Quantum Max Cut on a graph with 6 vertices and 8 edges, with weights

On 6 qubits, hᵢⱼ = (1 − SWAPᵢⱼ)/2 projects on a singlet. Bound the top eigenvalue λ of Σ w hᵢⱼ over the 8 edges:
w = 2 on 2–6
w = 1 on 1–2, 2–3, 2–5, 3–4, 3–6, 4–5, 5–6

Bounds are rounded outwards (lower ones down, upper ones up). Percentages come from the printed bounds, and the share of λ that the matching achieves is rounded down.

Any state's score bounds λ from below. A maximum cut, {1,3,5,6} | {2,4}, misses 3–6, 5–6, and scores 7/2 as a product state. Singlets on the matching 2–6, 3–4 leave 1/4 on the other edges, and score 3 + 6/4 = 4.5.

From above, a star of d edges has Σh ≤ (d+1)/2, so the positive parts of 2⟨h⟩ − 1 form a fractional matching. Its dual, yᵢ + yⱼ ≥ w with y = 1 on {2,4,6} (0 elsewhere), gives λ ≤ (9 + 3)/2 = 6.

Squares of Hermitian operators are nonnegative, and expand by h² = h and {hᵢⱼ, hᵢₖ} = (hᵢⱼ + hᵢₖ − hⱼₖ)/2. Images are under (3 5).
  (10 − 6h₁₂ − 3(h₂₃ + h₂₅) − 5h₂₆)² = 100 − 51h₁₂ − 30(h₂₃ + h₂₅) − 45h₂₆ − 9(h₁₃ + h₁₅) − 15h₁₆ − 4.5h₃₅ − 7.5(h₃₆ + h₅₆), weight 4
  (3 − 2(h₃₄ + h₄₅))² = 9 − 6(h₃₄ + h₄₅) − 2h₃₅, weight 34
  (2 − (h₂₆ + h₃₆ + h₅₆))² = 4 − 2(h₂₆ + h₃₆ + h₅₆) − 0.5(h₂₃ + h₂₅ + h₃₅), weight 60
  (3 − 2(h₂₃ + h₂₆ + h₃₆))² = 9 − 6(h₂₃ + h₂₆ + h₃₆), weight 9, 2 images
The weighted sum is ≥ 0, with constant 4×100 + 34×9 + 60×4 + 2×9×9 = 1108. Dropping non-edges, each coefficient of −h should reach 204w:
  1–2: 4×51 = 204
  2–3, 2–5: 4×30 + 60×0.5 + 9×6 = 204
  2–6: 4×45 + 60×2 + 2×9×6 = 408
  3–4, 4–5: 34×6 = 204
  3–6, 5–6: 4×7.5 + 60×2 + 9×6 = 204
So λ ≤ 1108/204 < 5.4314.

Diagonalization certifies 5.14620 ≤ λ ≤ 5.14621. Measured from the lower end, the stars are 17% off and these squares 5.5%. At level k of a hierarchy, a semidefinite program finds the best sum of squares of degree-k polynomials in Paulis or swaps:
  Pauli level 1 (11 moments): λ ≤ 6.7501, 31% off
  swap level 1 (38 moments): λ ≤ 5.1836, 0.73% off
  Pauli level 2 (38 moments): λ ≤ 5.14621, <0.001% off
  swap level 2 (47 moments, 0.1 s): λ ≤ 5.14621, <0.001% off

Uncertified ⟨h⟩ at swap level 1 (in brackets, the top eigenstate), for one edge of each symmetry class: 0.86 (0.89) on 1–2, 0.23 (0.18) on 2–3, 0.55 (0.54) on 2–6, 0.74 (0.74) on 3–4, 0.64 (0.67) on 3–6. The relaxation puts 4.066 on the 10 pairs within {2…6}, where a total spin ≥ 1/2 allows (5 − 1)(5 + 3)/8 = 4. That constraint alone gives 5.14621, closing over 99% of the gap.

Total spin 3 scores 0. For each lower total spin S, the top eigenvalue, and its bound from swap level 1 with ⟨hS²⟩ = S(S+1)⟨h⟩ imposed:
  S = 2, irrep [5,1], dimension 6 − 1 = 5: x/2 ≈ 3.353, where x⁴ − 15x³ + 74x² − 134x + 72 = 0; bound 3.354
  S = 1, irrep [4,2], dimension 15 − 6 = 9: 4.875; bound 4.883
  S = 0, irrep [3,3], dimension 20 − 15 = 5: x/2 ≈ 5.146, where x³ − 24x² + 185x − 452 = 0; bound 5.147
Only S = 0 has a bound reaching λ.

By the printed squares alone, the matching achieves 4.5/5.4314 ≥ 82.8% of λ.